Dicke model of 4 + 20 + 4 qubits

Qubits with Pauli matrices X, Y, Z form groups of N = 4, 20 and 4, and Σₛ sums over group s. They couple to an untruncated mode through q = a + a† and yₛ = ΣₛXᵢ/√Nₛ. In units of a's quantum,
H = a†a + 0.25Σ₁Zᵢ + 0.75Σ₂Zᵢ + 2Σ₃Zᵢ + 0.5qy₁ + 0.5qy₂ + 0.3qy₃.
Enclose the ground energy E over all spin sectors, and ⟨q²⟩.

Bounds are rounded outwards (lower ones down, upper ones up), and product states' energies are rounded up. Gaps come from the printed numbers.

With |A|² = A†A, a†a = |a − a†|²/4 + q²/4 − 1/2, so the commuting coordinates x = (q, y₁, y₂, y₃) have the potential xᵀKx/4, with K = [1, 1, 1, 0.6; 1, 0, 0, 0; 1, 0, 0, 0; 0.6, 0, 0, 0]. The qubits' splittings are Δ = 0.5, 1.5, 4. If each group were an oscillator (Holstein–Primakoff), the squared frequencies would be the eigenvalues of diag(1, 0.5, 1.5, 4)(K + diag(0, 0.5, 1.5, 4)), so z⁴ − 19.5z³ + 55.6225z² − 12.4625z − 15.81 = 0 and z ≈ −0.410, 0.794, 3.02, 16.1. A negative root means that ⟨X⟩ = 0 is unstable at large N, so there is no estimate. A product state with ⟨X⟩ = 0.981, 0.605, 0.357, and each mode in its best Gaussian state, gives E ≤ −26.1026. Ritz's method on 2275 permutation-symmetric states about it gives E ≤ −26.1886, a gain of C ≈ 0.0860.

From below, subtract |A|²/4 for one operator A on each mode and each qubit, as if the ground state were a Gaussian in x.
For a: A = (a − a†) + 0.844q + 1.418y₁ + 0.519y₂ + 0.132y₃. Its commutator leaves (0.844 − 1)/2 = −0.078.
For a qubit of group 1: A = −icY + 1.608(X − y₁/√4) + (0.149q + 0.506y₁ − 0.066y₂ − 0.005y₃)/√4. Its own X has the weight 1.608 + (0.506 − 1.608)/4 = 1.3325, so c = 0.5/1.3325 ≈ 0.37523 makes the commutator supply 0.25Z. In the sum over the group, Σ(X − y/√N)² = N − y² and its cross terms cancel, so the group costs 4(c² + 1.608²)/4 ≤ 2.7265.
For a qubit of group 2: A = −icY + 1.376(X − y₂/√20) + (0.454q − 0.554y₁ + 1.271y₂ − 0.012y₃)/√20. Its own X has the weight 1.376 + (1.271 − 1.376)/20 = 1.37075, so c = 1.5/1.37075 ≈ 1.09429, and the cost is 20(c² + 1.376²)/4 ≤ 15.4543.
For a qubit of group 3: A = −icY + 2.072(X − y₃/√4) + (0.239q − 0.093y₁ − 0.025y₂ + 2.066y₃)/√4. Its own X has the weight 2.072 + (2.066 − 2.072)/4 = 2.0705, so c = 4/2.0705 ≈ 1.9319, and the cost is 4(c² + 2.072²)/4 ≤ 8.0255.
Let W's rows be the linear forms in x that end each A. What is left of K is
K + diag(0, 1.608², 1.376², 2.072²) − WᵀW = [0.002226, 0.001557, 0.000739, 0.001011; 0.001557, 0.003339, −0.000737, 0.000844; 0.000739, −0.000737, 0.003593, −0.001936; 0.001011, 0.000844, −0.001936, 0.007235].
That is positive semidefinite, with the nonzero pivots 0.0022, 0.0022, 0.0026, 0.0049, so E ≥ −0.078 − 2.7265 − 15.4543 − 8.0255 = −26.2843.

With more digits, and with parts of W left out:
restriction | lower bound | gap/C | time
no x in the mode's A (adiabatic) | −26.603 | 4.8 | 20 ms
W diagonal | −28.360 | 25 | 20 ms
no q in the qubits' A | −26.458 | 3.1 | 20 ms
no y in the mode's A | −26.594 | 4.7 | 20 ms
no restriction | −26.2743 | 1.0 | 20 ms

Re-optimized squares give H + 0.05q² ≥ −25.2964 and H − 0.01q² ≥ −26.56. Subtracting E ≤ −26.1886 and dividing shows 17.844 ≤ ⟨q²⟩ ≤ 37.14 in the ground state, where a's vacuum has 1.

With one thing changed, and C taken afresh in each row:
change | product state's ⟨X⟩ | its energy | oscillator estimate | E | gap/C
mode–qubit couplings × 0.25 | 0, 0, 0 | −24.000000 | −24.018771 | [−24.018671, −24.018650] | 0.0011
× 0.5 | 0, 0, 0 | −24.00000 | −24.09492 | [−24.09029, −24.08930] | 0.011
× 0.75 | 0.854, 0.238, 0.122 | −24.227 | unstable | [−24.419, −24.368] | 0.36
× 1.5 | 0.998, 0.921, 0.765 | −38.880 | unstable | [−39.009, −38.911] | 3.2
× 2 | 0.999, 0.976, 0.913 | −62.202 | unstable | [−62.297, −62.216] | 5.8
each N × 4 | 0.981, 0.605, 0.357 | −104.410 | unstable | [−104.573, −104.495] | 0.92
each N × 20 | 0.981, 0.605, 0.357 | −522.052 | unstable | [−522.213, −522.137] | 0.89